H₆⁵⁺ as a pentagonal pyramid: a lower bound from the local energy of a combination of Slater functions

An electron moves around these fixed nuclei, with positions (x, y, z) in bohr:
  1: charge 1 at (0, 0, 1.1)
  2: charge 1 at (2.04, 0, −0.22)
  3: charge 1 at (0.63, 1.94, −0.22)
  4: charge 1 at (−1.65, 1.2, −0.22)
  5: charge 1 at (−1.65, −1.2, −0.22)
  6: charge 1 at (0.63, −1.94, −0.22)
E is the ground-state energy. In atomic units, without the constant repulsion between the nuclei, H = −∇²/2 + V, where V is the sum over the nuclei of −(charge)/(distance from the nucleus). Write Δ for ∇².
A variational calculation with many Gaussians gives E ≈ −2.7379 (computed). The task is to prove a lower bound without a basis set.

Terms that are alike share a coefficient, and are written as sums:
  Σ is over all the nuclei
  Σ_A is over nucleus 1
  Σ_B is over nuclei 2, 3, 4, 5 and 6
  Σ_K is over the pairs (2, 3), (2, 6), (3, 4), (4, 5) and (5, 6), 2.4 apart
  Σ_L is over the pairs (1, 2), (1, 3), (1, 4), (1, 5) and (1, 6), 2.4 apart
  Σ_T is over the triples (1, 2, 3), (1, 2, 6), (1, 3, 4), (1, 4, 5) and (1, 5, 6)
Inside a sum, a, b and d are the electron's distances from the first, second and third nucleus. So |∇a| = 1 and Δa = 2/a, and c = ∇a·∇b is the cosine of the angle between the directions to the two nuclei. Also r² = x² + y² + z².

For a positive function P, which may have cusps but no kink across a surface, the local energy of φ = P is
  W = Hφ/φ = V − ΔP/(2P).
For any state ψ, integration by parts gives ⟨ψ|H − W|ψ⟩ = ∫|∇ψ − ψ∇φ/φ|²/2 ≥ 0, so E ≥ inf W (Barta's inequality). If P is a linear combination of fixed functions, W ≥ a given bound is one linear constraint on the coefficients for each point, so the best bound comes from linear programs, and needs no integrals. Only a few constraints are active. Adding a multiple of f to P changes W at the rate ((V − W)f − Δf/2)/P. The sum of these rates, weighted by the active constraints' Lagrange multipliers, is the rate at which the best bound starts to change, so it gives the coefficient's sign. The exception is an f that outgrows P far away, as a negative coefficient would then make P negative. Limits are for ε → 0⁺. Where W diverges, the constraint is that its leading coefficient is not negative, and the rates are those of that coefficient. The rates use the printed coefficients. Multipliers and optimized values are only computed. The multipliers add up to 1, apart from those where W diverges, and negligible ones are left out. “Proved” means that P > 0 and W ≥ the bound were verified for all configurations by interval arithmetic on boxes, with 1/r as a coordinate far away, and with each pole bounded through its coefficient. Proved bounds are rounded down, and the gaps and their percentages come from the bounds and E as printed.

Far away, W tends to −k²/2 if P falls off as exp(−kr), so the bound can only approach E if k ≤ √(−2E) ≈ 2.34. Start with equal orbitals on all the nuclei, P = Σ(exp(−2a)). At a nucleus, W has a pole with coefficient 2/P minus the charge. For one nucleus of each kind:
  nucleus 1: P ≈ 1.039, coefficient 0.925
  nucleus 2: P ≈ 1.025, coefficient 0.951
No pole is negative, and E ≥ −4 is proved, which leaves a gap of 1.3 to the computed E. W is lowest at (0, 0, −0.4), 1.5 from nucleus 1, which is constraint (1).

Each new term comes from a scan of simple ones, with exponents and constants sized from the variational calculation. Every candidate in turn is added, with all the coefficients roughly optimized, and is set aside if that fails or makes them very large. One of the rest is picked by how close its bound comes to the computed E, with a penalty for a long formula. The other candidates shown are sampled afterwards, favouring those that gain, but leaving out any that beat it or nearly tie. Pairs of the candidates shown are tried too, though some may be skipped. A pair is kept only if it looks clearly better than those tried that include the term picked and have no tiny coefficient. The search also tries dropping a term that it added earlier. These tries are reported only when they are adopted.

Round 1. About 70 candidates are tried for a term βf, including these:
  f = Σ_K(exp(−2b)/(1 + a) + exp(−2a)/(1 + b)), Δf = Σ_K((−4/(a(1 + b)) + 4/(1 + b) − 2/(b(1 + b)²) + 4c/(1 + b)² + 2/(1 + b)³) exp(−2a) + (−4/(b(1 + a)) + 4/(1 + a) − 2/(a(1 + a)²) + 4c/(1 + a)² + 2/(1 + a)³) exp(−2b)).
  f = Σ_L((a + b) exp(−a − b)), Δf = Σ_L((2/a + 2/b − 8 − 2a/b − 2b/a + 2a + 2b − 4c + 2ac + 2bc) exp(−a − b)). It outgrows P far away, so β ≥ 0.
  f = Σ_K(ab exp(−1.5a − 1.5b)), Δf = Σ_K((2a/b + 2b/a − 6a − 6b + 2c + 4.5ab − 3ac − 3bc + 4.5abc) exp(−1.5a − 1.5b)).
  f = Σ_K(exp(−2b)/(3 + a) + exp(−2a)/(3 + b)), Δf = Σ_K((−4/(a(3 + b)) + 4/(3 + b) − 2/(b(3 + b)²) + 4c/(3 + b)² + 2/(3 + b)³) exp(−2a) + (−4/(b(3 + a)) + 4/(3 + a) − 2/(a(3 + a)²) + 4c/(3 + a)² + 2/(3 + a)³) exp(−2b)).
  f = z exp(−2√(2 + r²))/(2 + r²), Δf = (−10z/((2 + r²)√(2 + r²)) − 10z/(2 + r²)² + 4r²z/(2 + r²)² + 10r²z/((2 + r²)²√(2 + r²)) + 8r²z/(2 + r²)³) exp(−2√(2 + r²)).
With all the coefficients optimized again:
  f | rate at (1) | best β | bound
  Σ_K(exp(−2b)/(1 + a) + exp(−2a)/(1 + b)) | −0.12 | −0.40 | −3.94
  Σ_L((a + b) exp(−a − b)) | 4.8 | 2.2 | −3.02
  Σ_K(ab exp(−1.5a − 1.5b)) | 0.26 | 5.3 | −3.69
  Σ_K(exp(−2b)/(3 + a) + exp(−2a)/(3 + b)) | −0.050 | −0.90 | −3.94
  z exp(−2√(2 + r²))/(2 + r²) | −0.45 | −0.47 | −3.94
Keep Σ_L((a + b) exp(−a − b)), so that P = Σ(exp(−2a)) + β Σ_L((a + b) exp(−a − b)).
With β = 2, E ≥ −3.02 is proved, which leaves a gap of 0.28.
At the optimum, the active constraint is:
  (1) (0.4, 1.3, −0.2), 0.68 from nucleus 3: multiplier 1

Round 2. About 70 candidates are tried for a term γf, including these:
  f = Σ_L((b − a) exp(−2b)), Δf = Σ_L((−2/a + 2/b − 8 + 4a/b − 4a + 4b + 4c) exp(−2b)).
  f = Σ_B(a exp(−2a)), Δf = Σ_B((2/a − 8 + 4a) exp(−2a)).
  f = Σ_B(a² exp(−3a)), Δf = Σ_B((6 − 18a + 9a²) exp(−3a)).
  f = Σ_K(ab exp(−a − b)), Δf = Σ_K((2a/b + 2b/a − 4a − 4b + 2c + 2ab − 2ac − 2bc + 2abc) exp(−a − b)). It outgrows P far away, so γ ≥ 0.
  f = Σ_K(exp(−a − b)), Δf = Σ_K((−2/a − 2/b + 2 + 2c) exp(−a − b)).
With all the coefficients optimized again:
  f | rate at (1) | best γ | bound
  Σ_L((b − a) exp(−2b)) | 0.50 | 0.19 | −2.921
  Σ_B(a exp(−2a)) | 0.11 | 0.58 | −2.971
  Σ_B(a² exp(−3a)) | 0.065 | 0.95 | −2.961
  Σ_K(ab exp(−a − b)) | −0.067 | no gain (meaning under about 1% of what is left to gain)
  Σ_K(exp(−a − b)) | 0.068 | 1.5 | −2.963
Keep Σ_L((b − a) exp(−2b)), so that P = Σ(exp(−2a)) + β Σ_L((a + b) exp(−a − b)) + γ Σ_L((b − a) exp(−2b)).
With γ = 0.19 and β = 1.7, E ≥ −2.922 is proved, which leaves a gap of 0.18.
At the optimum, the active constraints are:
  (1) (0.3, 1.1, −0.4), 0.92 from nucleus 3: multiplier 1
  (2) (0.63 + ε, 1.94, −0.22), on nucleus 3: the coefficient of 1/ε in W, multiplier 0.16

Round 3. About 70 candidates are tried for a term δf, including these:
  f = z exp(−2√(5 + r²))/(5 + r²), Δf = (−10z/((5 + r²)√(5 + r²)) − 10z/(5 + r²)² + 4r²z/(5 + r²)² + 10r²z/((5 + r²)²√(5 + r²)) + 8r²z/(5 + r²)³) exp(−2√(5 + r²)).
  f = Σ_A(a exp(−2a)), Δf = Σ_A((2/a − 8 + 4a) exp(−2a)).
  f = Σ_L(a exp(−2b)), Δf = Σ_L((2/a − 4a/b + 4a − 4c) exp(−2b)).
  f = Σ_K((a − b) exp(−2a) + (b − a) exp(−2b)), Δf = Σ_K((2/a − 2/b − 8 + 4b/a + 4a − 4b + 4c) exp(−2a) + (−2/a + 2/b − 8 + 4a/b − 4a + 4b + 4c) exp(−2b)).
  f = Σ_T((a + b + d) exp(−0.67a − 0.67b − 0.67d)).
With all the coefficients optimized again:
  f | rates at (1), (2) | weighted sum | best δ | bound
  z exp(−2√(5 + r²))/(5 + r²) | −0.00060, 0.000050 | −0.00059 | −43 | −2.904
  Σ_A(a exp(−2a)) | −0.025, −0.017 | −0.028 | −0.74 | −2.903
  Σ_L(a exp(−2b)) | −0.44, 2.2 | −0.088 | −0.061 | −2.918
  Σ_K((a − b) exp(−2a) + (b − a) exp(−2b)) | 0.89, −6.2 | −0.10 | no gain
  Σ_T((a + b + d) exp(−0.67a − 0.67b − 0.67d)) | 0.11, −0.24 | 0.072 | 0.38 | −2.894
Keep Σ_T((a + b + d) exp(−0.67a − 0.67b − 0.67d)), so that P = Σ(exp(−2a)) + β Σ_L((a + b) exp(−a − b)) + γ Σ_L((b − a) exp(−2b)) + δ Σ_T((a + b + d) exp(−0.67a − 0.67b − 0.67d)).
With δ = 0.38, γ = 0.18 and β = 1.3, E ≥ −2.896 is proved, which leaves a gap of 0.16.

Round 4. So far k = 2. Try other values in P = Σ(exp(−ka)) + β Σ_L((a + b) exp(−0.5ka − 0.5kb)) + γ Σ_L((b − a) exp(−kb)) + δ Σ_T((a + b + d) exp(−ka/3 − kb/3 − kd/3)), with k/3 rounded up to two digits, optimizing the coefficients for each:
  k = 1.6: −3.046
  k = 1.8: −2.967
  k = 2: −2.894
  k = 2.1: set aside (meaning that the optimization failed, or made a coefficient far larger)
  k = 2.3: set aside
So k stays at 2.

Round 5. About 70 candidates are tried for a term ηf, including these:
  f = Σ_L(exp(−2a)/(1 + b)), Δf = Σ_L((−4/(a(1 + b)) + 4/(1 + b) − 2/(b(1 + b)²) + 4c/(1 + b)² + 2/(1 + b)³) exp(−2a)).
  f = Σ_B(a exp(−2a)).
  f = Σ_L(exp(−0.4a − 1.6b)), Δf = Σ_L((−0.8/a − 3.2/b + 0.16(17 + 8c)) exp(−0.4a − 1.6b)).
  f = Σ_K((a − b)² exp(−a − b)), Δf = Σ_K((4(a − b)/a − 2(a − b)²/a − 4(a − b)/b − 2(a − b)²/b + 4(1 − c) + 2(1 + c)(a − b)²) exp(−a − b)).
  f = exp(−3√(5 + r²)), Δf = (9r²/(5 + r²) + 3r²/((5 + r²)√(5 + r²)) − 9/√(5 + r²)) exp(−3√(5 + r²)).
  f = Σ_L((b² − a²) exp(−3b)), Δf = Σ_L((6a²/b − 18b − 9a² + 12ac + 9b²) exp(−3b)).
With all the coefficients optimized again:
  f | best η | bound
  Σ_L(exp(−2a)/(1 + b)) | 0.16 | −2.889
  Σ_B(a exp(−2a)) | −0.11 | −2.888
  Σ_L(exp(−0.4a − 1.6b)) | no gain
  Σ_K((a − b)² exp(−a − b)) | no gain
  exp(−3√(5 + r²)) | 140 | −2.882
  Σ_L((b² − a²) exp(−3b)) | −0.021 | −2.887
Keep exp(−3√(5 + r²)), so that P = Σ(exp(−2a)) + β Σ_L((a + b) exp(−a − b)) + γ Σ_L((b − a) exp(−2b)) + δ Σ_T((a + b + d) exp(−0.67a − 0.67b − 0.67d)) + η exp(−3√(5 + r²)).
With η = 100, δ = 0.4, γ = 0.2 and β = 0.8, E ≥ −2.885 is proved, which leaves a gap of 0.15.

Round 6. About 70 candidates are tried for a term ζf, including these:
  f = Σ_L((a − b)² exp(−a − b)), Δf = Σ_L((4(a − b)/a − 2(a − b)²/a − 4(a − b)/b − 2(a − b)²/b + 4(1 − c) + 2(1 + c)(a − b)²) exp(−a − b)).
  f = Σ_B(exp(−3a)), Δf = Σ_B((9 − 6/a) exp(−3a)).
  f = Σ_L(exp(−2a − b)), Δf = Σ_L((−4/a − 2/b + 5 + 4c) exp(−2a − b)).
  f = Σ_L(a exp(−2b)).
With all the coefficients optimized again:
  f | best ζ | bound
  Σ_L((a − b)² exp(−a − b)) | 0.15 | −2.860
  Σ_B(exp(−3a)) | no gain
  Σ_L(exp(−2a − b)) | 0.78 | −2.848
  Σ_L(a exp(−2b)) | −0.069 | −2.880
Keep Σ_L(exp(−2a − b)), so that P = Σ(exp(−2a)) + β Σ_L((a + b) exp(−a − b)) + γ Σ_L((b − a) exp(−2b)) + δ Σ_T((a + b + d) exp(−0.67a − 0.67b − 0.67d)) + η exp(−3√(5 + r²)) + ζ Σ_L(exp(−2a − b)).
With ζ = 0.8, η = 140, δ = 1, γ = 0.18 and β = 0.1, E ≥ −2.851 is proved, which leaves a gap of 0.11.

In all, P = Σ(exp(−2a)) + 0.1 Σ_L((a + b) exp(−a − b)) + 0.18 Σ_L((b − a) exp(−2b)) + Σ_T((a + b + d) exp(−0.67a − 0.67b − 0.67d)) + 140 exp(−3√(5 + r²)) + 0.8 Σ_L(exp(−2a − b))
gives E ≥ −2.851. The gap is 4.1% of the binding energy, −E.